Classical Heisenberg spins on the NbO net, with J₁, J₃ and J₄′

The infinite NbO net consists of the integer points (x, y, z) with one or two odd coordinates, with metric R² = x² + y² + z². Each site has a classical unit vector S in three dimensions, and H = Σ J Sᵢ·Sⱼ, counting each pair once, with couplings labelled by symmetry class.

class | R² | example | pairs per site
1 | 1 | (1,0,0) to (1,1,0) | 2
3 | 3 | (1,1,0) to (0,0,1) | 4
4′ | 4 | (−1,0,0) to (1,0,0), no site at its midpoint | 1

Bound the ground-state energy per site, E₀, for (J₁, J₃, J₄′) = (10, 3, 1), (5, 1, 5), (1, −1, −1) and (−10, 5, −4).

Lower bounds given as decimals are rounded down. Gaps come from the printed bounds.

The Luttinger–Tisza method relaxes |S| = 1 on every site to ⟨|S|²⟩ = 1 on average. The energy is then a quadratic form in Fourier modes, so E₀ ≥ min λ(k), where λ is the lowest eigenvalue of Λ = ½ Σ J e^(ik·r), summed over the separations r from one sublattice to another. Here k·r = ux + vy + wz, and the sublattices are those of (0,0,1), (0,1,0) and (1,0,0). The nonzero upper entries are
Λ₁₁ = 4J₃ cos u cos v cos w + J₄′ cos 2w
Λ₁₂ = J₁ cos u
Λ₁₃ = J₁ cos v
Λ₂₂ = 4J₃ cos u cos v cos w + J₄′ cos 2v
Λ₂₃ = J₁ cos w
Λ₃₃ = 4J₃ cos u cos v cos w + J₄′ cos 2u

Symmetric points of the zone, with some exact eigenvalues, are:
k₁ = (0°, 0°, 0°): 4J₃ + J₄′ − J₁ (×2), 2J₁ + 4J₃ + J₄′
k₂ = (180°, 0°, 0°): J₄′ − 2J₁ − 4J₃, J₁ − 4J₃ + J₄′ (×2)
k₃ = (90°, 90°, 0°): −J₁ − J₄′, J₁ − J₄′, J₄′
k₄ = (90°, 90°, 90°): −J₄′ (×3)

For (10, 3, 1), in terms of each class's mean C = ⟨Sᵢ·Sⱼ⟩, the energy per site is E = 20C₁ + 12C₃ + C₄′ ≥ −33. A squared sum of the spins a, b, c, … of a cluster is never negative, and averaging it over the cluster's symmetry images constrains these means. Brackets give the classes of its pairs. Elaborate squares can do better than simple ones, but are listed only where they match the best bound from λ.
On the triangle a (−1,0,0), b (1,0,0), c (0,1,1) [ac, bc in class 3; ab in 4′], ⟨|a + b + 2c|²⟩ = 6 + 8C₃ + 2C₄′, so L₁ = 3 + 4C₃ + C₄′ ≥ 0. So E + 31 = L₁ + 20(1 + C₁) + 8(1 + C₃) ≥ 0.
In floating point, λ = 3, −31, −11, −1 at the symmetric points. The least found is −31, at k₂.
Collinear spins at azimuth k·r + φ on the site at r (one φ for each sublattice), with k = (180°, 0°, 0°), φ = (0°, 0°, 180°), all at polar angle 90° (as whenever none is given), have C = (−1, −1, 1) and E = −31. So E₀ = −31. Relative to the size of the upper bound, the gaps were 6.5% (bonds) and 0 (squares). The lower bound used only ⟨|S|²⟩ = 1, so it holds for every mode. The uniform mode has eigenvalue 33, so at magnetization M, E ≥ −31 + 64M², and a field h ≥ 128, which adds −hM, saturates the spins.

For (5, 1, 5), E = 10C₁ + 4C₃ + 5C₄′ ≥ −19.
On the sites of L₁, L₂ = ⟨|a + b + c|²⟩ = 3 + 4C₃ + 2C₄′ ≥ 0. So E + 16 = L₂ + 10(1 + C₁) + 3(1 + C₄′) ≥ 0.
Here λ = 4, −9, −10, −5 at the symmetric points. The least found is −10, at k₃. A grid of N steps along each reciprocal period misses at most B(2π/N)²/8, where B sums bounds on Λ's second derivatives in those phases. With B = 99/4, the grids N = 8, 64, 8192 (refined only where needed, in interval arithmetic) each have the least λ = −10, and so prove E₀ ≥ −12.0, −10.030, −10.0001, in 0.8 s.
Collinear spins with k = (0°, 180°, 0°), φ = (0°, 180°, 0°) have C = (−1, −1, 1) and E = −9. Noncoplanar spins with periods (1,1,1), (−1,3,−1), (−1,−1,3), pointing along [1,0,−1] at (1,0,0); [1,1,0] at (0,1,0); [0,1,−1] at (0,0,1); [0,−1,1] at (1,1,0); [−1,−1,0] at (1,0,1); [−1,0,1] at (0,1,1); [−1,1,0] at (2,1,0); [−1,0,−1] at (1,2,0); [0,1,1] at (2,0,1); [0,−1,−1] at (0,2,1); [1,0,1] at (1,0,2); [1,−1,0] at (0,1,2), have C = (−1/2, 0, −1) and E = −10. So −10.0001 ≤ E₀ ≤ −10. The gaps were 90% (bonds), 60% (squares) and 0.0010% (Luttinger–Tisza, all from the grid and rounding).

For (1, −1, −1), E = 2C₁ − 4C₃ − C₄′ ≥ −7.
On the tetrahedron a (1,0,0), b (0,1,0), c (1,1,0), d (0,0,1) [ac, bc in 1; ab, ad, bd in a further class 2, with R² = 2; cd in 3], ⟨|2a + 2b + 3c − d|²⟩ = 18 + 24C₁ − 6C₃, so L₃ = 3 + 4C₁ − C₃ ≥ 0. So E + 6 = (1/2)L₃ + (7/2)(1 − C₃) + (1 − C₄′) ≥ 0.
Here λ = −6, 1, −1, 1 at the symmetric points. The least found is −6, at k₁.
Coplanar spins with k = (0°, 0°, 0°), φ = (0°, −120°, 120°) have C = (−1/2, 1, 1) and E = −6. So E₀ = −6. The gaps were 17% (bonds) and 0 (squares).

For (−10, 5, −4), E = −20C₁ + 20C₃ − 4C₄′ ≥ −44.
On the sites of L₃, ⟨|3c + d − 2a − 2b|²⟩ = 18 − 24C₁ + 6C₃, so L₄ = 3 − 4C₁ + C₃ ≥ 0. So E + 34 = 5L₄ + 15(1 + C₃) + 4(1 − C₄′) ≥ 0.
Here λ = −4, −34, −6, 4 at the symmetric points. The least found is −34, at k₂.
Coplanar spins with k = (180°, 0°, 0°), φ = (0°, 120°, 60°) have C = (1/2, −1, 1) and E = −34. So E₀ = −34. The gaps were 29% (bonds) and 0 (squares).